Exactly solvable pieces for the SU(3) Heisenberg model on a partly bond-decorated triakis triangular lattice, J = (1, 1, 1)

SU(3) spins, each with three colours, sit on the infinite triakis triangular lattice with an extra site on each bond of one kind. Its 2D cell has nine sites (A, B1, B2, C1 to C6), and A(1,0) is A shifted by (1,0) cells. Each cell's 15 bonds form three symmetry classes:
class 1, J₁ = 1: A–A(1,0), A–A(0,1), A–A(1,−1) (original bonds, making a connected net)
class 2, J₂ = 1: A–C1, A–C2, A–C3, A–C4, A–C5, A–C6 (making six-arm stars)
class 3, J₃ = 1: B1–C1, B1–C2(−1,0), B1–C3(0,−1), B2–C4, B2–C5(1,0), B2–C6(0,1) (making three-arm stars)
H = Σ J Pᵢⱼ counts each bond once, and Pᵢⱼ swaps two sites' colours. Bound the ground-state energy per site, e.

Decimal bounds are rounded outwards (lower ones down, upper ones up). Gaps and percentages come from the printed numbers.

Let pₖ be the mean of ⟨P⟩ over class k. The classes have 1/3, 2/3 and 2/3 bonds per site, so e = (1/3)p₁ + (2/3)p₂ + (2/3)p₃. An operator inequality on a small piece, averaged over its symmetry copies, constrains p₁, p₂ and p₃ in any state. Minimizing e under such constraints gives a lower bound. A piece's sites are numbered as listed. The sum C of all swaps within a set equals Σ (column − row) over the boxes of its Young diagram, which has at most three rows, and subsets' diagrams combine by the Littlewood–Richardson rule. Diagrams are given by row lengths, in the order of the C terms.

Single bonds allow −1 ≤ p₁, p₂, p₃ ≤ 1, so e ≥ −5/3, with the optimum p = (−1, −1, −1).

Stars.
(a) On the three-arm star {B1, C1, C2(−1,0), C3(0,−1)}, P₁₂+P₁₃+P₁₄ = C(1…4) − C(2…4) has minimum −2, at [2,1,1] [2,1] (C = −2, 0), and next −1, at [3,1] [3] (C = 2, 3). Its three bonds of class 3 give 3p₃ ≥ −2, which the last optimum's −3 violates.
(b) On the six-arm star {A, C1, C2, C3, C4, C5, C6}, P₁₂+P₁₃+P₁₄+P₁₅+P₁₆+P₁₇ = C(1…7) − C(2…7) has minimum −2, at [3,3,1] [3,3] (C = 1, 3), [4,2,1] [4,2] (C = 3, 5) and [5,1,1] [5,1] (C = 7, 9), and next −1. Its six bonds of class 2 give 6p₂ ≥ −2, which the last optimum's −6 violates.
(c) On the twelve-arm star {A, C1, C2, C3, C4, C5, C6, A(1,0), A(−1,0), A(0,1), A(0,−1), A(1,−1), A(−1,1)}, P₁₂+P₁₃+P₁₄+P₁₅+P₁₆+P₁₇+P₁₈+P₁₉+P₁,₁₀+P₁,₁₁+P₁,₁₂+P₁,₁₃ = C(1…13) − C(2…13) has minimum −2, at [6,6,1] [6,6] (C = 22, 24), [7,5,1] [7,5] (C = 24, 26), [8,4,1] [8,4] (C = 28, 30) and others, and next −1. Its six class-1 and six class-2 bonds give 6p₁ + 6p₂ ≥ −2, which the last optimum's −12 violates.
By (a), (b) and (c), e = (2/9)(3p₃) + (1/18)(6p₂) + (1/18)(6p₁ + 6p₂) ≥ −4/9 − 1/9 − 1/9 = −2/3, now at p = (0, −1/3, −2/3).

Simplices gain nothing, as p = (0, −1/3, −2/3) still satisfies the one inequality kept for these pieces: 3p₁ ≥ −3, from equal weights on the triangle {A, A(1,0), A(0,1)}.

Complete multipartite pieces.
(d) On the square {A, A(1,0), A(0,1), A(1,−1)} (opposite corners first), P₁₃+P₁₄+P₂₃+P₂₄ = C(1…4) − C(3,4) − C(1,2) has minimum −2, at [2,1,1] [2] [1,1] (C = −2, 1, −1) and [2,2] [2] [2] (C = 0, 1, 1), up to swapping like groups of sites, and next 0, for example at [2,1,1] [1,1] [1,1] (C = −2, −1, −1). Its four bonds of class 1 give 4p₁ ≥ −2, which the last optimum's 0 satisfies.
They gain nothing, as p = (0, −1/3, −2/3) still satisfies the one inequality kept for these pieces.

Pieces with weighted inner bonds gain nothing, as p = (0, −1/3, −2/3) still satisfies all 8 inequalities kept for these pieces, which aren't listed here.

Trial states give upper bounds.
A group of n sites, antisymmetrized in n colours, has P = −1 inside. Between groups of n and m sites with s colours in common, ⟨P⟩ = s/(nm).
Colour {A, C3, C6} with 1,2,3, {B1, C1, C2(−1,0)} with 1,2,3 and {B2, C4, C5(1,0)} with 1,2,3, and repeat in every cell. Then p₁ = 1/3, p₂ = (2 × (−1) + 4 × 1/3)/6 = −1/9 and p₃ = (4 × (−1) + 2 × 1/3)/6 = −5/9, so e ≤ −1/3 < −0.3333.
Random colours have e = 5/9, and the trial state gains 8/9 on that.

Each row keeps the pieces above it, except in the last column. Gaps run from the exact fractions above to the −1/3 of the trial state, relative to that gain.
pieces added | inequalities kept for these pieces (the strongest for each left side) | e ≥ | gap | e ≥ from these and single bonds
single bonds | 6 | −1.6667 | 150% | −1.6667
stars | 9 | −0.6667 | 38% | −0.6667
simplices | 1 | −0.6667 | 38% | −1.6667
complete multipartite pieces | 1 | −0.6667 | 38% | −1.5000
pieces with weighted inner bonds | 8 | −0.6667 | 38% | −1.4762
The last column also rests on:
  7p₁ + p₂ ≥ −4, from weights 2 (3–4, 3–5) and 1 (1–2, 1–3, 1–4, 1–5) on the 5-site piece {A, C1, A(1,0), A(0,1), A(1,−1)}
  for complete multipartite pieces, e = (2/3)p₂ + (2/3)p₃ + (1/12)(4p₁) ≥ −2/3 − 2/3 − 1/6 = −3/2
  for pieces with weighted inner bonds, e = (13/21)p₂ + (2/3)p₃ + (1/21)(7p₁ + p₂) ≥ −13/21 − 2/3 − 4/21 = −31/21
Of the inequalities kept in all rows together, 13 aren't printed above, as no bound in the table needs them.

So −0.6667 ≤ e ≤ −0.3333. The trial state leaves slack 1/3 in (a), 4/3 in (b) and 10/3 in (c). Multiplied by 2/9, 1/18 and 1/18, that is 22%, 22% and 56% of the gap of 1/3. With e ≤ −1/3, single bonds and the lettered inequalities force p₁ ≥ −0.500; −0.334 ≤ p₂ ≤ 0.417; −0.667 ≤ p₃ ≤ −0.166. Separable pairs have p₃ ≥ 0, so there are entangled bonds in class 3.

With unweighted pieces alone, the bound depends on the number of colours as follows:
colours | inequalities that decide | e ≥
2 | 3p₃ ≥ −1 (three-arm star); 6p₂ ≥ −1 (six-arm star); 6p₁ + 6p₂ ≥ −1 (twelve-arm star) | −1/3
3 | 3p₃ ≥ −2 (three-arm star); 6p₂ ≥ −2 (six-arm star); 6p₁ + 6p₂ ≥ −2 (twelve-arm star) | −2/3
4 | p₃ ≥ −1 (bond); 6p₂ ≥ −3 (six-arm star); 6p₁ + 6p₂ ≥ −3 (twelve-arm star) | −1
5 | p₃ ≥ −1 (bond); 6p₂ ≥ −4 (six-arm star); 6p₁ + 6p₂ ≥ −4 (twelve-arm star) | −10/9
6 | p₃ ≥ −1 (bond); 6p₂ ≥ −5 (six-arm star); 6p₁ + 6p₂ ≥ −5 (twelve-arm star) | −11/9
8 | p₂ ≥ −1 (bond); p₃ ≥ −1 (bond); 6p₁ + 6p₂ ≥ −7 (twelve-arm star) | −25/18